Temple and Schur bounds for Cu₄ as a square with coupled diagonals

All 4 sites are Cu²⁺ (s = 1/2). H = Σ J Sᵢ·Sⱼ over 6 bonds (model values, cm⁻¹):
J = 100 on 1–4, 2–3
J = 90 on 1–2
J = 70 on 3–4
J = 40 on 1–3
J = 10 on 2–4
Bound E(S), the lowest energy of total spin S, and find the ground state's spin.

Bounds are rounded outwards (lower ones down, upper ones up), and the terms of Schur's sum are rounded up. Errors and differences come from the printed numbers.

With S(…) summing spins, H is H₀ = 40 S₁·S₃ + 10 S₂·S₄ + 90 S(1,3)·S(2,4) plus V = 10 S₁·S₄ + 10 S₂·S₃ − 20 S₃·S₄. If S(1,3) and S(2,4) have spins a and b, H₀ has Kambe's levels ε = −25 a(a+1) − 40 b(b+1) + 45 S(S+1) − 37.5. Piece by piece,
  10 S₁·S₄ ≥ −10×(1/2)×(1/2 + 1) = −7.5
  10 S₂·S₃ ≥ −10×(1/2)×(1/2 + 1) = −7.5
  −20 S₃·S₄ ≥ −20×(1/2)×(1/2) = −5
So V ≥ −7.5 − 7.5 − 5 = −20.

By Weyl, a sector's nth level is at least its nth ε − 20; ρ is this bound for n = 2. Its first Kambe state has ⟨H⟩ = η ≥ E, where each bond of V adds J × projection factors × the dot product of the groups it joins. V's squared elements w to other states follow from 6j symbols, and only nonzero ones are listed. Temple gives E ≥ η − Σw/(ρ − η) if η < ρ. The Schur complement gives E ≥ L if L < ρ and Σ w/(ε − 20 − L) ≤ η − L.

S = 1, 3 multiplets: (a, b) = (1, 1) at ε = −77.5, (0, 1) at −27.5, (1, 0) at 2.5.
  η = −77.5 + 10×(1/2)×(1/2)×(−1) + 10×(1/2)×(1/2)×(−1) − 20×(1/2)×(1/2)×(−1) = −77.5, and ρ = −47.5.
  To (0, 1) at −27.5: w = (10 − 10 + 20)²×1/8 = 50
  To (1, 0) at 2.5: w = (10 − 10 − 20)²×1/8 = 50
  Temple: E ≥ −77.5 − 100/30 ≥ −80.84.
  Schur: L = −79.85 works, as 50/32.35 + 50/62.35 ≤ 1.546 + 0.802 = 2.348 ≤ 2.35.

S = 0, 2 multiplets: (a, b) = (1, 1) at ε = −167.5, (0, 0) at −37.5.
  η = −167.5 + 10×(1/2)×(1/2)×(−2) + 10×(1/2)×(1/2)×(−2) − 20×(1/2)×(1/2)×(−2) = −167.5, and ρ = −57.5.
  To (0, 0) at −37.5: w = (10 + 10 + 20)²×3/16 = 300
  Temple: E ≥ −167.5 − 300/110 ≥ −170.23.
  Schur: L = −170.17 works, as 300/112.67 ≤ 2.663 ≤ 2.67.

Diagonalization certifies −78.882 ≤ E(1) ≤ −78.881. Errors from that upper end, relative to η − E ≈ −77.5 + 78.881 = 1.381, with Schur and Ritz keeping the lowest Kambe states exactly:
  Weyl: ≥ −97.5 (1348%)
  Temple: ≥ −80.84 (142%)
  1 state: ≥ −79.85 (70%), ≤ −77.5 (100%)
  2 states: ≥ −79.02 (10%), ≤ −78.48 (29%)
Second-order perturbation theory, −77.5 − 50/50 − 50/80 ≈ −79.13, is too low by 18% of η − E.

For other spins Weyl gives E(2) ≥ 82.5 from (1, 1). So S = 0 is lowest, by between −78.882 + 167.5 = 88.618 and −78.881 + 170.17 = 91.289 cm⁻¹.